Lehmann's bounds on four ¹A′ levels of BeHeH⁵⁺ (isosceles triangle with apex angle 90°, R = 0.6 bohr)

Two electrons move in the continuum around fixed nuclei: Be and He are each a distance R from H, at an angle of 90°, where R = 0.6. In atomic units Ĥ = h₁ + h₂ + 1/r₁₂, with h = −∇²/2 − 4/r_Be − 1/r_H − 2/r_He. Energies omit the nuclear repulsion, 2/0.6 + 4/0.6 + 8/0.8485 ≈ 19.428. The point group is Cs, with Be at (0.31, 0, 0), H at (−0.19, −0.33, 0) and He at (−0.52, 0.17, 0). In the sector ¹A′ (totally symmetric), the levels are E₀ ≤ E₁ ≤ …, with each multiplet counted once. Enclose the lowest few together.

Energy bounds are rounded outwards (lower ones and ρ down, upper ones up), and certified gaps are rounded up. Heights above E₀ and their percentages come from the printed bounds.

The states of h below −1.17 are counted by the eigenvalues above 1 of its Birman–Schwinger kernel. Expanding that in 1950 Sturmians, with a bound on the rest, shows that eigenvalue number 31 is at most 0.951, so there are only 30: 20×a′ + 10×a″. Gaussian orbitals |i⟩ approximate those, and 6×a′ + 3×a″ more allow for correlation. Bounds on their residuals prove h ≥ Σ eᵢ|i⟩⟨i| − 1.17(1 − P), where P projects on all 39. These are the main ones used below, with their radius about the centre of charge, their mean inverse distance from each kind of centre (which shows where they sit) and their e:

orbital | √⟨r²⟩ | ⟨1/r_Be⟩ | ⟨1/r_H⟩ | ⟨1/r_He⟩ | e
1a′ | 0.488 | 3.88 | 1.83 | 1.34 | −12.206
2a′ | 0.760 | 1.64 | 1.69 | 2.40 | −7.087
3a′ | 0.946 | 1.31 | 1.54 | 1.16 | −5.145
4a′ | 1.4 | 1.18 | 0.88 | 0.75 | −4.104
5a′ | 1.4 | 0.95 | 0.92 | 1.02 | −3.039
6a′ | 1.8 | 0.75 | 0.77 | 0.87 | −2.883
7a′ | 1.6 | 0.79 | 0.78 | 0.81 | −2.786

Without repulsion a configuration has its bare energy, the sum of its e. A state with an electron outside P is only known to lie above −12.206 − 1.17 = −13.376, a ceiling on every bound from these orbitals. Bazley's projection restores part of the repulsion: by Cauchy–Schwarz, 1/r₁₂ is at least the operator that is (Q r₁₂ Q)⁻¹ on a set Q of configurations and 0 elsewhere, so that replacement lowers every level.

Alone in Q, a configuration is lifted by 1/⟨r₁₂⟩, which is less than its true ⟨1/r₁₂⟩, while the others stay at their bare energies. The lowest few are:

sector | configuration | bare | ⟨r₁₂⟩ | bare + 1/⟨r₁₂⟩ | ⟨1/r₁₂⟩
¹A′ | (1a′)² | −12.206 − 12.206 = −24.412 | 0.5550 | −22.61 | 2.45
¹A′ | 1a′ 2a′ | −12.206 − 7.087 = −19.293 | 0.8269 | −18.08 | 1.68
¹A′ | 1a′ 3a′ | −12.206 − 5.145 = −17.351 | 0.9281 | −16.27 | 1.41
¹A′ | 1a′ 4a′ | −12.206 − 4.104 = −16.310 | 1.250 | −15.51 | 1.12
¹A′ | 1a′ 5a′ | −12.206 − 3.039 = −15.245 | 1.440 | −14.55 | 0.941
¹A′ | 1a′ 6a′ | −12.206 − 2.883 = −15.089 | 1.756 | −14.52 | 0.741
¹A′ | 1a′ 7a′ | −12.206 − 2.786 = −14.992 | 1.579 | −14.36 | 0.791

That projection supplies a ρ ≤ Eₙ. Take the lowest n Ritz functions ψ of K correlated Gaussians, with upper bounds λ and residuals r = (Ĥ − λ)ψ. If their matrix of (Ĥ − x)(Ĥ − ρ) has k negative eigenvalues, then at least k levels lie between x and ρ, so Eₙ₋ₖ > x. That is Lehmann's bound. Even with half its kinetic energy, h is certified to stay above −21. So with T the electrons' kinetic energy and any s > 0, Ĥ + c ≥ (T + s)/2 for c = 42 + s/2. Dividing the product by Ĥ + c gives a weighted bound, in which (ρ + c)μ takes the place of ‖r‖² when x is near λ, for a certified μ ≥ 2⟨r|(T + s)⁻¹|r⟩. For comparison, "one by one" estimates the gap from applying that to single functions from the top down, each taking as its ρ the better of the result for the level above and Bazley's bound on it.

¹A′ has 26·27/2 (a′⊗a′) + 13·14/2 (a″⊗a″) = 442 configurations. With Q made from the lowest orbitals:

orbitals | size of Q | E₀ ≥ | E₁ ≥ | E₂ ≥ | E₃ ≥ | E₄ ≥
1 | 1 | −22.611 | −19.293 | −17.351 | −16.310 | −15.245
2 | 3 | −22.554 | −18.020 | −17.351 | −16.310 | −15.245
3 | 6 | −22.547 | −18.017 | −16.310 | −16.271 | −15.245
4 | 7 | −22.541 | −18.016 | −16.310 | −16.271 | −15.245
6 | 16 | −22.497 | −17.986 | −16.268 | −15.469 | −15.089
9 | 31 | −22.488 | −17.959 | −16.258 | −15.462 | −14.764
13 | 55 | −22.484 | −17.958 | −16.218 | −15.461 | −14.552
30 | 265 | −22.463 | −17.940 | −16.202 | −15.418 | −14.525
34 | 331 | −22.448 | −17.908 | −16.184 | −15.414 | −14.506
39 | 442 | −22.285 | −17.799 | −16.106 | −15.333 | −14.462

Take n = 4, ρ = −14.462, s = 10 and c = 47. In brackets is each Ritz value's gap to its weighted lower bound, with both rounded outwards:

K | λ₀ | λ₁ | λ₂ | λ₃ | seconds
8 | −21.694 (14.625) | −17.083 (11.688) | −15.434 (9.961) | −14.805 (9.851) | 0.4
16 | −22.002 (1.568) | −17.485 (5.187) | −15.824 (5.632) | −15.135 (5.496) | 0.9
32 | −22.071 (0.306) | −17.634 (0.998) | −15.968 (2.632) | −15.240 (2.901) | 2.1
64 | −22.095 (0.056) | −17.672 (0.258) | −16.029 (0.641) | −15.270 (0.805) | 4.7
128 | −22.099 (0.012) | −17.681 (0.044) | −16.042 (0.115) | −15.279 (0.133) | 14
256 | −22.1007 (0.0016) | −17.6831 (0.0071) | −16.044 (0.021) | −15.281 (0.022) | 43

At K = 256, the certified gaps compare with the estimates from the matrix's diagonal alone:

level | ‖r‖²/(ρ − λ) | unweighted gap | μ(ρ + c)/(ρ − λ) | weighted gap | one by one
E₀ | 5.76/7.6387 ≈ 0.75 | 0.87 | 0.000356·32.538/7.6387 ≈ 0.0015 | 0.0016 | 0.0024
E₁ | 6.49/3.2211 ≈ 2.0 | 4.4 | 0.000689·32.538/3.2211 ≈ 0.0070 | 0.0071 | 0.013
E₂ | 5.74/1.582 ≈ 3.6 | 3.7 | 0.000972·32.538/1.582 ≈ 0.020 | 0.021 | 0.042
E₃ | 5.63/0.819 ≈ 6.9 | 4.4 | 0.000545·32.538/0.819 ≈ 0.022 | 0.022 | 0.022

level | leading configurations (uncertified) | best enclosure | height above E₀
E₀ | (1a′)² 98% | [−22.1023, −22.1007] | —
E₁ | 1a′ 2a′ 97% | [−17.6902, −17.6831] | [4.4105, 4.4192] (±0.099%)
E₂ | 1a′ 3a′ 96% | [−16.065, −16.044] | [6.0357, 6.0583] (±0.19%)
E₃ | 1a′ 4a′ 95% | [−15.303, −15.281] | [6.7977, 6.8213] (±0.17%)